Two-sided bounds on the ionization energies of PF₃

PF₃ has three equal bonds from P, spaced evenly about the z axis at the polar angle ∠FPz, one of them in the yz plane. It has P–F = 1.60 Å and ∠FPz = 60°. Ĥ is the Coulomb Hamiltonian of 24 electrons (18 more are frozen) in 14 orbitals: 3e⁴ 6a₁² 4e⁴ 7a₁² 5e⁴ 6e⁴ 1a₂² 8a₁² of Hartree–Fock (RHF) in cc-pVDZ, and the lowest 2 of the 3 virtual combinations closest to the STO-3G space. Its rounded integrals define a finite-basis problem, not the continuum one. Energies are in eV, with totals counted from E(RHF) = −639.140 Eh. The Fock levels are 3e −44.35 (93% on F), 6a₁ −24.98 (66% on F), 4e −21.13 (84% on F), 7a₁ −20.55 (84% on F), 5e −19.32 (100% on F), 6e −18.13 (100% on F), 1a₂ −17.87 (100% on F), 8a₁ −12.91 (69% on P) and 7e 7.90 (77% on P). Percentages are uncertified weights of orbitals on sets of like atoms and, below, of vectors in excitations i → a of the RHF determinant (only the largest are listed).

ψ is the lowest of 1617 ¹A′ states (in Cs). Bound the vertical ionization energies I₁ ≤ I₂ ≤ …, counted within each symmetry, to ²A′ and ²A″ states of PF₃⁺ in the same orbitals, with trial spaces of up to n + 1 holes and n particles (1h, 2h1p, …) and sharp floors under higher levels. Bounds are rounded outwards. Widths are taken from the printed bounds; other table entries, intermediate steps and diagnostics use unrounded values.

As exceptions, the intervals for I + ε and comparisons between bounds come from the printed numbers. In the tables, the Ritz value θ₁ is an upper bound, and so is rounded up.

A converged Temple bound fixes ψ's energy at −0.7279. Counted from there, Ritz values θ_j are upper bounds on I_j. Let W be the Gram matrix of their residuals, with W₁₁ = σ₁². Let β_m be level m + 1, rounded down after an untimed diagonalization and proved by a Cholesky factorization, so that I_(m+1) ≥ β_m. If θ_m < β_m, the eigenvalues of the m×m matrix θ_j δ_jk − W_jk/√((β_m − θ_j)(β_m − θ_k)) are lower bounds on I₁ to I_m (Lehmann; Temple for m = 1).

²A′ has 9576 states, beginning with 95% 8a₁ hole, 92% 6e hole, 90% 5e hole and 89% 7a₁ hole, and β₁ = 16.72, β₂ = 17.83 and β₃ = 18.95. The bare 8a₁ hole has θ = 12.907 + 0.728, and 43% of its variance is from 2h1p terms; its largest part is 17% 4e² 8a₁ → 7e². At 3h2p, θ₁ = 12.369, θ₂ = 16.769, W₁₁ = 1.771, W₂₂ = 3.033 and |W₁₂| = 0. Temple gives I₁ ≥ 12.369 − 1.771/(16.72 − 12.369) ≈ 11.96. For m = 2 the diagonal is 12.369 − 1.771/5.461 = 12.04 and 16.769 − 3.033/1.061 = 13.91, so I₁ ≥ 12.04 and I₂ ≥ 13.91.
space | size | ms | θ₁ | σ₁ | I₁ ≥ (m = 1) | I₁ ≥ (m = 2) | I₁ ≥ (m = 3) | I₂ without β₁ | I₃ without β₂
1h | 7 | 280 | 13.64 | 6.65 | −0.71 | – | – | ≤ 18.86 | ≤ 20.05
2h1p | 151 | 280 | 12.99 | 5.61 | 4.55 | −49.25 | −53.90 | [6.49, 17.40] | [7.71, 18.54]
3h2p | 1410 | 720 | 12.37 | 1.33 | 11.96 | 12.04 | 12.10 | [14.70, 16.77] | [15.38, 17.89]
4h3p | 5271 | 30000 | 12.348 | 0.442 | 12.303 | 12.312 | 12.318 | [16.61, 16.73] | [17.59, 17.84]
At 3h2p, m = 3 is 1.5 times as tight as Temple. At 2h1p, m = 3 is 7.9 times looser than Temple.

²A″ has 9534 states, beginning with 92% 1a₂ hole, 92% 6e hole, 90% 5e hole and 89% 4e hole, and β₁ = 16.72, β₂ = 17.83 and β₃ = 19.79. The bare 1a₂ hole has θ = 17.869 + 0.728, and 57% of its variance is from 2h1p terms; its largest part is 11% 4e² 1a₂ → 7e². At 3h2p, Temple gives I₁ ≥ 16.511 − 1.774²/(16.72 − 16.511) ≈ 1.45.
space | size | ms | θ₁ | σ₁ | I₁ ≥ (m = 1) | I₁ ≥ (m = 2) | I₁ ≥ (m = 3) | I₂ without β₁ | I₃ without β₂
1h | 5 | 270 | 18.60 | 8.51 | – | – | – | ≤ 18.86 | ≤ 20.05
2h1p | 149 | 240 | 17.15 | 5.41 | – | −49.25 | −5.47 | [5.31, 17.40] | [6.09, 18.54]
3h2p | 1398 | 610 | 16.52 | 1.77 | 1.45 | 13.91 | 15.55 | [15.76, 16.77] | [16.11, 17.89]
4h3p | 5259 | 23000 | 16.469 | 0.492 | 15.507 | 16.291 | 16.395 | [16.648, 16.729] | [17.70, 17.84]
At 3h2p, m = 3 is 16 times as tight as Temple.

The best bounds, including those from β, compare with Koopmans' theorem (ε is the Fock level, as rounded) as follows, for the distinct tabulated levels enclosed to within 2 eV:
state | largest part | I | width/I | Koopmans' −ε | I + ε
1 ²A′ | 95% 8a₁ hole | [12.318, 12.348] | 0.24% | 12.91 | [−0.592, −0.562]
1 ²A″ | 92% 1a₂ hole | [16.395, 16.469] | 0.45% | 17.87 | [−1.475, −1.401]
2 ²A″ | 92% 6e hole | [16.72, 16.729] | 0.054% | 18.13 | [−1.410, −1.401]
3 ²A′ | 90% 5e hole | [17.83, 17.84] | 0.056% | 19.32 | [−1.49, −1.48]